Bottom of the lowest band, from local energies, in a monoclinic lattice with space group Pm

A particle in the infinite continuum has H = −∇² + V, where

V = −0.3 C₁ + 0.2 C₂ + 0.3 C₃ + 0.2 C₄
C₁ = cos y
C₂ = cos x
C₃ = sin x cos y
C₄ = sin z

The coordinates are the phases bᵢ·r of the cell's reciprocal basis, so ∇² = ∂x² + 0.5∂x∂z + 0.75∂y² + 2∂z², with energies in units of ħ²b₁²/2m. Reciprocal vectors G = (h, j, l) have integer entries, and |G|² = h² + 0.5hl + 0.75j² + 2l². Bound the least energy E₀, which is measured from V's mean.

Bounds are rounded outwards (lower ones down, upper ones up). Percentages come from the printed numbers.

Term by term V ≥ −(0.3×1 + 0.2×1 + 0.3×1 + 0.2×1) = −1, and subdividing the cell proves V ≥ v = −0.861. To improve on E₀ ≥ −0.861, write H = (∇ + ∇S)†·(∇ + ∇S) + ε, with S real and periodic. Here ε = V + ∇²S − |∇S|² is the local energy of exp(−S). The first term is nonnegative and annihilates exp(−S), so min ε ≤ E₀ ≤ max ε (Barta).

Build S from C₁, C₂, C₃ and C₄. Each symmetrized wave C below has −∇²C = tC, so its coefficient in ∇Cᵢ·∇Cⱼ is that in CᵢCⱼ times (tᵢ + tⱼ − t)/2.

wave | t | size at most
C₁ | 0.75 | 1
C₂ | 1 | 1
C₃ | 1.75 | 1
C₄ | 2 | 1
C₅ = sin x | 1 | 1
C₆ = cos x cos y | 1.75 | 1
C₇ = sin(x − z) | 2.5 | 1
C₈ = cos y sin z | 2.75 | 1
C₉ = cos 2y | 3 | 1
C₁₀ = cos(x − z) cos y | 3.25 | 1
C₁₁ = sin(x + z) | 3.5 | 1
C₁₂ = cos 2x | 4 | 1
C₁₃ = sin x cos 2y | 4 | 1
C₁₄ = cos(x + z) cos y | 4.25 | 1
C₁₅ = sin 2x cos y | 4.75 | 1
C₁₆ = cos 2x cos 2y | 7 | 1
C₁₇ = cos 2z | 8 | 1

C₁² = 1/2 + (1/2) C₉, so |∇C₁|² = 3/8 − (3/8) C₉
C₁C₂ = C₆, so ∇C₁·∇C₂ = 0
C₁C₃ = (1/2) C₅ + (1/2) C₁₃, so ∇C₁·∇C₃ = (3/8) C₅ − (3/8) C₁₃
C₁C₄ = C₈, so ∇C₁·∇C₄ = 0
C₂² = 1/2 + (1/2) C₁₂, so |∇C₂|² = 1/2 − (1/2) C₁₂
C₂C₃ = (1/2) C₁₅, so ∇C₂·∇C₃ = −(1/2) C₁₅
C₂C₄ = −(1/2) C₇ + (1/2) C₁₁, so ∇C₂·∇C₄ = −(1/8) C₇ − (1/8) C₁₁
C₃² = 1/4 + (1/4) C₉ − (1/4) C₁₂ − (1/4) C₁₆, so |∇C₃|² = 7/16 + (1/16) C₉ + (1/16) C₁₂ + (7/16) C₁₆
C₃C₄ = (1/2) C₁₀ − (1/2) C₁₄, so ∇C₃·∇C₄ = (1/8) C₁₀ + (1/8) C₁₄
C₄² = 1/2 − (1/2) C₁₇, so |∇C₄|² = 1 + C₁₇

For S = s₁C₁ + s₂C₂ + s₃C₃ + s₄C₄, ε has mean −0.375 s₁² − 0.5 s₂² − 0.4375 s₃² − s₄², and its terms include C₁ times −0.3 − 0.75 s₁, C₂ times 0.2 − s₂, C₃ times 0.3 − 1.75 s₃ and C₄ times 0.2 − 2 s₄.

The coefficients −0.4, 0.2, 6/35 and 0.1 would make ∇²S cancel V. Tuned for a term-by-term estimate, S = −0.33 C₁ + 0.2 C₂ + 0.17 C₃ + 0.1 C₄ gives
ε = −0.08348125 − 0.0525 C₁ + 0.0025 C₃ + 0.042075 C₅ + 0.005 C₇ + 0.03903125 C₉ − 0.00425 C₁₀ + 0.005 C₁₁ + 0.01819375 C₁₂ − 0.042075 C₁₃ − 0.00425 C₁₄ + 0.034 C₁₅ − 0.01264375 C₁₆ − 0.01 C₁₇.
The waves add up to at most 0.2716 in size, so E₀ ≥ −0.356.

Tuned for the true minimum, S = −0.26 C₁ + 0.15 C₂ + 0.16 C₃ + 0.095 C₄ gives
ε = −0.056825 − 0.105 C₁ + 0.05 C₂ + 0.02 C₃ + 0.01 C₄ + 0.0312 C₅ + 0.0035625 C₇ + 0.02375 C₉ − 0.0038 C₁₀ + 0.0035625 C₁₁ + 0.00965 C₁₂ − 0.0312 C₁₃ − 0.0038 C₁₄ + 0.024 C₁₅ − 0.0112 C₁₆ − 0.009025 C₁₇.
At (π, 0, π), ε ≈ −0.206, and subdivision proves −0.215 ≤ ε ≤ 0.17 everywhere.

Since min ε is concave in S, it can be maximized numerically, and then proved by subdivision. The listed waves join S in order of their terms' sizes in the last ε above. The shortfall is measured from the upper end of −0.10074 ≤ E₀ ≤ −0.10073, which Ritz's method and a Schur complement give in 562 fully symmetric functions (the ground state is positive, so it has that symmetry).

waves in S | rounded coefficients of C₁, C₂, C₃, C₄ | E₀ ≥ | relative shortfall | time
C₁, C₂, C₃ and C₄ | −0.26, 0.15, 0.16, 0.095 | −0.214 | 112% | 0.1 s
+ C₅, C₁₃ | −0.32, 0.16, 0.16, 0.094 | −0.170 | 69% | 0.1 s
+ C₉, C₁₅, C₁₆ | −0.37, 0.18, 0.15, 0.095 | −0.141 | 40% | 0.2 s
+ C₆, C₇, C₈, C₁₀, C₁₁, C₁₂, C₁₄, C₁₇ | −0.37, 0.19, 0.15, 0.099 | −0.119 | 18% | 0.4 s
+ 17 more from the previous row's ε | −0.38, 0.19, 0.16, 0.100 | −0.1103 | 9.5% | 1.5 s

Add one wave to C₁, C₂, C₃ and C₄ and optimize again, for six of the 13 others. C₅ with a rounded coefficient of 0.067 gives E₀ ≥ −0.174 (removing 35% of the shortfall), C₉ with 0.020 gives −0.187 (24%), C₁₂ with 0.0097 gives −0.194 (18%), C₁₃ with −0.016 gives −0.174 (35%), C₁₅ with 0.0088 gives −0.209 (4.4%) and C₁₆ with −0.0059 gives −0.194 (18%).

Second-order perturbation theory gives −0.3²×(1/2)/0.75 − 0.2²×(1/2)/1 − 0.3²×(1/4)/1.75 − 0.2²×(1/2)/2 ≈ −0.10286, which is provably too low, by about 2.1% of |E₀|.